Vibrational levels v = 0 to 4 of ¹¹⁵In³⁴S

The ²Σ⁺ state of ¹¹⁵In³⁴S, not rotating and with electron spin ignored, is modelled in cm⁻¹ on the whole line by

H = −1.858 d²/dx² + V, V = 15710y² + 100y³ + 500y⁴ + 1600y⁵ + 1800y⁶, y = 1 − e⁻ˣ < 1.

Here x = 1.7(r − 2.307) for a bond length r in Å, and the reduced mass 26.217 u gives the kinetic coefficient K = 1.858. V was fitted to B3LYP/def2-TZVPP energies from 2.09 to 2.66 Å (rms error 0.6 cm⁻¹ about its unrounded minimum) and made to keep a single well outside that range; the rounded numbers define H.

Enclose the eigenvalues E₀ < … < E₄. Could a single Morse curve have these 5 levels? All claims are about this model, not about experiment.

Bounds, including derived ones and any figure marked "at least", are rounded outwards (lower ones down, upper ones up). Unless stated otherwise, widths and differences come from the printed numbers.

A lower bound on E₄ from a trial function needs one on E₅ first. The Morse curve M = 15700y² − 2 lies under V, since V − M ≈ 2 + 10y² + 100y³ + 500y⁴ + 1600y⁵ + 1800y⁶ is never negative for y ≤ 1 (Sturm's theorem). Its levels, 341.5881(v + ½) − 1.858(v + ½)² − 2, are lower bounds by the min–max principle: E₀ ≥ 168.3, E₁ ≥ 506.2, E₂ ≥ 840.3, E₃ ≥ 1170.7, E₄ ≥ 1497.5 and E₅ ≥ 1820.5.

As trial functions take φ_v = exp(−(91.69 − v)x − 92.15e⁻ˣ) L_v^(183.38 − 2v)(184.3e⁻ˣ), with L a Laguerre polynomial. They are the eigenfunctions of a Morse curve close to 15777(y + 0.000434)², and their mean energies ε and variances σ² are rational. Kato's inequalities, ε − σ²/(β − ε) ≤ E_v ≤ ε + σ²/(ε − α) for E_(v−1) ≤ α < ε < β ≤ E_(v+1), pass each level's best bound so far to its neighbour. Going down, the first step is 1503.09784 − 5.5464/(1820.5 − 1503.09784) for E₄. Going up from E₀ ≤ 170.4365, the first step is 508.66423 + 2.047/338.22773 for E₁.

v | ε | σ² | lower | upper
0 | 170.43644 | 0.9032 | 170.4337 | 170.4365
1 | 508.66423 | 2.047 | 508.6581 | 508.6703
2 | 843.47828 | 2.267 | 843.4714 | 843.4851
3 | 1174.93727 | 2.495 | 1174.9296 | 1174.9449
4 | 1503.09784 | 5.5464 | 1503.0803 | 1503.1148

Lehmann's method uses all functions at once: if (H − λ)(H − 1820.5) is negative on a j-dimensional space, at least j levels lie between λ and 1820.5, and as at most 5 lie below that, E_(5−j) > λ. Take exp(−(87.69 + k)x − 92.15e⁻ˣ) for k = 0, …, N − 1, which span φ₀ to φ₄ at N = 5. With Ritz values from above, the widths, in parts per million of the fundamental (338.2 cm⁻¹), are as follows. The first row is the table above, and the others are taken before rounding. Only the first row's time includes optimizing the exponents.

functions | E₀ | E₁ | E₂ | E₃ | E₄ | time
one each | 8.3 | 36 | 41 | 45 | 100 | 600 ms
N = 5 | <0.001 | 0.0027 | 2.5 | 8.8 | 49 | 6 ms
N = 9 | <0.001 | <0.001 | <0.001 | 0.0097 | 3.5 | 9 ms
N = 13 | <0.001 | <0.001 | <0.001 | <0.001 | <0.001 | 10 ms

For v = 2, ε is provably below E_v (by 0.00061), so the mean alone would have been a false upper bound. The best of these enclosures for ¹¹⁵In³⁴S, rounded outwards, are:

v | E_v | E_v − 2E_(v−1) + E_(v−2)
0 | [170.43399, 170.43400] | –
1 | [508.66337, 508.66338] | –
2 | [843.47889, 843.47890] | [−3.41388, −3.41384]
3 | [1174.93676, 1174.93677] | [−3.35767, −3.35763]
4 | [1503.09022, 1503.09023] | [−3.30443, −3.30439]

A Morse spectrum has equal second differences, so these levels are not one. Extrapolating it from the lowest three gives 6E₂ − 8E₁ + 3E₀ for v = 4. That lies in [1502.86827, 1502.86844], and is too low by at least 0.22 cm⁻¹.

Gaps and ratios use the printed bounds unless stated. Intermediate decimals and uncertified values are each rounded from full precision.